Josephson array with an opposing second harmonic on the chain: moment bootstrap

On the infinite chain, each site has a phase θ and an integer charge n = −i∂/∂θ. A site has 2 neighbours. With θ_ij = θ_i − θ_j,
H = ½ Σ n_i² − ½ Σ_⟨ij⟩ cos θ_ij + ¼ Σ_⟨ij⟩ cos 2θ_ij.
Bound the ground-state energy per site, e.

Bounds and proved ranges are rounded outwards (lower ends down, upper ends up). Gaps come from the rounded bounds.

A first lower bound is an uncertainty relation. Let C + iS = ½ Σ_j exp i(θ − θ_j) around a site, so that C² + S² ≤ 1. For A = n − i(0.6)S, A†A ≥ 0 reads n² ≥ 0.6C − 0.36S². Bounding each cos 2θ_ij by ±1, a site's energy is at least ½n² − ½C − 1/4 ≥ 0.18C² − 0.2C − 0.43, so e ≥ −437/900.

Trial states give the upper bounds −0.0638 from a mean-field product with |⟨exp iθ⟩| = 0.64; −0.0884 from a product of clusters of 4 sites; −0.0895, −0.1075, −0.1085 and −0.1085 from matrix-product states of bond dimension 2, 4, 8 and 12.

The bootstrap works with the moments of a large periodic lattice's ground state, which stays a ground state when averaged over the space group, complex conjugation, the global phase and (θ, n) → (−θ, −n). Let 1 be a neighbour of site 0, with a prime for another such neighbour, and average over the choices. Products are Weyl-ordered. Then
e = ½⟨n²⟩ − ½⟨cos(θ₀ − θ₁)⟩ + ¼⟨cos(2θ₀ − 2θ₁)⟩.
Minimizing this under constraints that the ground state obeys gives a lower bound. For any operators O, the matrix ⟨O†O′⟩ is positive (positivity), and ⟨[H, O]⟩ = 0 (stationarity). As no O can lower the energy, the matrix G(O, O′) = ½⟨O†[H, O′] + O′†[H, O]⟩ is positive too (stability). For example,
⟨[H, n₀ exp i(θ₀ − θ₁)]⟩ = −1/4 + ¼⟨cos(θ₀ − θ₁)⟩ − ¼⟨cos(θ₁ − θ₁′)⟩ − ⟨n₀n₁ cos(θ₀ − θ₁)⟩ + ⟨n₀² cos(θ₀ − θ₁)⟩ + ¼⟨cos(2θ₀ − 2θ₁)⟩ − ¼⟨cos(3θ₀ − 3θ₁)⟩ + ¼⟨cos(θ₀ + θ₁ − 2θ₁′)⟩ + ¼⟨cos(2θ₀ − θ₁ − θ₁′)⟩ − ¼⟨cos(3θ₀ − θ₁ − 2θ₁′)⟩ = 0
G(n, n) = ½⟨cos(θ₀ − θ₁)⟩ − ⟨cos(2θ₀ − 2θ₁)⟩
G(exp(iθ), exp(iθ)) = 1/2
G(n exp(iθ), n exp(iθ)) = 1/8 + (3/2)⟨n²⟩ + ½⟨cos(θ₀ − θ₁)⟩ − ⟨cos(2θ₀ − 2θ₁)⟩
G(exp(iθ), n exp(iθ)) = 1/4 + ⟨n²⟩

The first rung is positivity for the operators 1, n₀, and n_j and exp ±iθ_0j for the 2 neighbours j of site 0. Later rungs add stationarity and stability, which grow with the moments in use, and these groups of operators (not counting any that the first rung has):
phases (30 operators): exp iθ, exp 2iθ within seven steps
far (24 operators): n and exp iθ_ij on bonds with an end within four steps
two-step (6 operators): exp iθ_ik for two-step paths ijk that contain site 0
doubles (18 operators): exp 2iθ_ij on bonds with an end within two steps, and exp ±i(θ_ji + θ_jk) for paths ijk that contain site 0
kicks (38 operators): exp iθ_i times 1, n_i, n_j or exp iθ_ij on the same bonds
currents (24 operators): n_i exp ±iθ_ij there
Each dual certificate is checked in interval arithmetic. Its residual is controlled by a priori bounds from ⟨n²⟩ ≤ 1.6, which holds because e is at most the energy of n = 0.

Each row keeps the earlier constraints. Where there was a choice, the first column shows the gap that each candidate would leave, and the best was taken. Gaps to −0.1085 are relative to the best trial state's gain over the state n = 0, which is 0.1085.
gap if added | added | moments | largest matrix | e ≥ | gap | seconds (other candidates excluded)
– | first rung | 7 | 8 | −0.3405 | 214% | 0.01
phases 214%, far 210%, two-step 208%, doubles 54%, kicks 38%, currents 47%, stationarity 214%, stability 214% | kicks | 66 | 38 | −0.1499 | 38% | 0.03
phases 38%, far 38%, two-step 38%, doubles 38%, currents 38%, stationarity 33%, stability 34% | stationarity | 66 | 38 | −0.1440 | 33% | 0.04
phases 32%, far 32%, two-step 33%, doubles 33%, currents 33%, stability 31% | stability | 289 | 38 | −0.1416 | 31% | 0.2
phases 30%, far 30%, two-step 31%, doubles 23%, currents 28% | doubles | 307 | 38 | −0.1334 | 23% | 0.2
phases 22%, far 18%, two-step 21%, currents 18% | currents | 556 | 50 | −0.1282 | 18% | 0.7
phases 18%, far 14%, two-step 15% | far | 660 | 74 | −0.1239 | 14% | 0.9
phases 14%, two-step 13% | two-step | 730 | 80 | −0.1223 | 13% | 1
– | phases | 817 | 80 | −0.1223 | 13% | 1
The last rung has 61 stationarity equations. Its gap is 26% without doubles, 21% without stability, 17% without currents, 15% without stationarity, 15% without far, 14% without two-step and still 13% without kicks or without phases.

Some optimal moments of the first and last rungs follow. They are uncertified, and quantities at an optimum use their unrounded values. Extremizing a moment on the last rung, with the energy held below the best trial state's, proves a range for it. A dash marks a first-rung moment that isn't in e.
moment | first rung | last rung | proved range
⟨n²⟩ | 0.05 | 0.21 | 0.12 to 0.29
⟨cos(θ₀ − θ₁)⟩ | 0.35 | 0.46 | 0.34 to 0.52
⟨n₀n₁⟩ | – | −0.084 | −0.133 to −0.044
⟨cos(2θ₀ − 2θ₁)⟩ | −0.756 | 0.007 | −0.040 to 0.035
At the last optimum, G(exp(iθ), n exp(iθ))² ≤ G(exp(iθ), exp(iθ)) G(n exp(iθ), n exp(iθ)) reads 0.461² ≤ 0.500 × 0.665. In all, −0.1223 ≤ e ≤ −0.1085. Fitted to the last rung's moments, the operator A ≈ n₀ − 0.45i Σ_j sin θ_0j + 0.18i Σ_j sin 2θ_0j has ⟨A†A⟩ = 0.0080 before rounding, against 0.21 for its first term alone, so its square is a nearly tight constraint.

With kicks, stationarity, stability, doubles and currents added, at other Josephson couplings:
factor | e ≥ | trial state's e | ⟨n²⟩
1/4 | −0.00860 | −0.00792 | 0.013 to 0.026
1/2 | −0.0350 | −0.0301 | 0.042 to 0.122
2 | −0.379 | −0.346 | 0.24 to 0.46
4 | −0.942 | −0.906 | 0.39 to 0.58